Quantum Max Cut on a graph with 10 vertices and 19 edges

On 10 qubits, hᵢⱼ = (1 − SWAPᵢⱼ)/2 projects on a singlet. Bound the top eigenvalue λ of Σ hᵢⱼ over the 19 edges 1–2, 1–3, 1–9, 2–3, 2–4, 2–7, 3–4, 3–8, 4–5, 4–7, 5–6, 5–10, 6–7, 6–9, 6–10, 7–8, 8–9, 8–10, 9–10.

Bounds are rounded outwards (lower ones down, upper ones up). Percentages come from the printed bounds, and the share of λ that the matching achieves is rounded down.

Any state's score bounds λ from below. A maximum cut, {1,2,4,6,8,10} | {3,5,7,9}, misses 1–2, 2–4, 6–10, 8–10, and scores 15/2 as a product state. Singlets on the matching 1–9, 2–4, 3–8, 5–10, 6–7 leave 1/4 on the other edges, and score 5 + 14/4 = 8.5.

From above, a star of d edges has Σh ≤ (d+1)/2, so the positive parts of 2⟨h⟩ − 1 form a fractional matching. Its dual, yᵢ + yⱼ ≥ 1 with y = 1/2 on every vertex, gives λ ≤ (19 + 5)/2 = 12.

Squares of Hermitian operators are nonnegative, and expand by h² = h and {hᵢⱼ, hᵢₖ} = (hᵢⱼ + hᵢₖ − hⱼₖ)/2. Images are under (1 5)(2 10)(3 6)(4 9)(7 8).
  (5 − 3(h₁,₂ + h₁,₉) − 2h₁,₃)² = 25 − 13.5(h₁,₂ + h₁,₉) − 10h₁,₃ − 3(h₂,₃ + h₃,₉) − 4.5h₂,₉, weight 30, 2 images
  (6 − 3(h₁,₂ + h₂,₄ + h₂,₇) − 2h₂,₃)² = 36 − 15(h₁,₂ + h₂,₄ + h₂,₇) − 11h₂,₃ − 3(h₁,₃ + h₃,₄ + h₃,₇) − 4.5(h₁,₄ + h₁,₇ + h₄,₇), weight 6, 2 images
  (6 − 2(h₁,₃ + h₂,₃) − 3(h₃,₄ + h₃,₈))² = 36 − 12(h₁,₃ + h₂,₃) − 16.5(h₃,₄ + h₃,₈) − 2h₁,₂ − 3(h₁,₄ + h₁,₈ + h₂,₄ + h₂,₈) − 4.5h₄,₈, weight 18, 2 images
  (6 − 3(h₂,₇ + h₆,₇) − 2(h₄,₇ + h₇,₈))² = 36 − 16.5(h₂,₇ + h₆,₇) − 12(h₄,₇ + h₇,₈) − 3(h₂,₄ + h₂,₈ + h₄,₆ + h₆,₈) − 4.5h₂,₆ − 2h₄,₈, weight 40, 2 images
  (9 − 4(h₁,₉ + h₉,₁₀) − 5h₆,₉ − 2h₈,₉)² = 81 − 34(h₁,₉ + h₉,₁₀) − 40h₆,₉ − 19h₈,₉ − 10(h₁,₆ + h₆,₁₀) − 4(h₁,₈ + h₈,₁₀) − 8h₁,₁₀ − 5h₆,₈, weight 16, 2 images
  (3 − 2(h₁,₂ + h₁,₃ + h₂,₃))² = 9 − 6(h₁,₂ + h₁,₃ + h₂,₃), weight 71, 2 images
  (3 − 2(h₂,₄ + h₂,₇ + h₄,₇))² = 9 − 6(h₂,₄ + h₂,₇ + h₄,₇), weight 24, 2 images
The weighted sum is ≥ 0, with constant 2×30×25 + 2×6×36 + 2×18×36 + 2×40×36 + 2×16×81 + 2×71×9 + 2×24×9 = 10410. Dropping non-edges, each coefficient of −h should reach 957:
  1–2, 5–10: 30×13.5 + 6×15 + 18×2 + 71×6 = 957
  1–3, 5–6: 30×10 + 6×3 + 18×12 + 71×6 = 960
  1–9, 4–5: 30×13.5 + 16×34 = 949, short by 8 each
  2–3, 6–10: 30×3 + 6×11 + 18×12 + 16×10 + 71×6 = 958
  2–4, 9–10: 6×15 + 18×3 + 40×3 + 16×34 + 24×6 = 952, short by 5 each
  2–7, 8–10: 6×15 + 40×16.5 + 16×4 + 24×6 = 958
  3–4, 6–9: 6×3 + 18×16.5 + 16×40 = 955, short by 2 each
  3–8, 6–7: 18×16.5 + 40×16.5 = 957
  4–7, 8–9: 6×4.5 + 40×12 + 16×19 + 24×6 = 955, short by 2 each
  7–8: 2×40×12 = 960
Since h ≤ 1, λ ≤ (10410 + 34)/957 < 10.9133.

Diagonalization certifies 9.99253 ≤ λ ≤ 9.99254. Measured from the lower end, the stars are 20% off and these squares 9.2%. At level k of a hierarchy, a semidefinite program finds the best sum of squares of degree-k polynomials in Paulis or swaps:
  Pauli level 1 (25 moments): λ ≤ 14.1015, 41% off
  swap level 1 (355 moments): λ ≤ 10.2447, 2.5% off
  Pauli level 2 (355 moments, 0.1 s): λ ≤ 10.0904, 0.98% off
  swap level 1 plus products of two edges (1763 moments, 4 s): λ ≤ 9.99254, <0.001% off

Uncertified ⟨h⟩ at swap level 1 (in brackets, the top eigenstate), for one edge of each symmetry class: 0.59 (0.56) on 1–2, 0.51 (0.52) on 1–3, 0.69 (0.69) on 1–9, 0.35 (0.33) on 2–3, 0.45 (0.46) on 2–4, 0.50 (0.42) on 2–7, 0.57 (0.55) on 3–4, 0.69 (0.68) on 3–8, 0.48 (0.47) on 4–7, 0.59 (0.63) on 7–8.

Total spin 5 scores 0. For each lower total spin S, the top eigenvalue, and its bound from swap level 1 with ⟨hS²⟩ = S(S+1)⟨h⟩ imposed:
  S = 4, irrep [9,1], dimension 10 − 1 = 9: x/2 ≈ 3.389, where x³ − 12x² + 41x − 38 = 0; bound 3.415
  S = 3, irrep [8,2], dimension 45 − 10 = 35: 6.127; bound 6.307
  S = 2, irrep [7,3], dimension 120 − 45 = 75: 8.151; bound 8.386
  S = 1, irrep [6,4], dimension 210 − 120 = 90: 9.497; bound 9.716
  S = 0, irrep [5,5], dimension 252 − 210 = 42: 9.993; bound 10.221
Only S = 0 has a bound reaching λ.

By the printed squares alone, the matching achieves 8.5/10.9133 ≥ 77.8% of λ.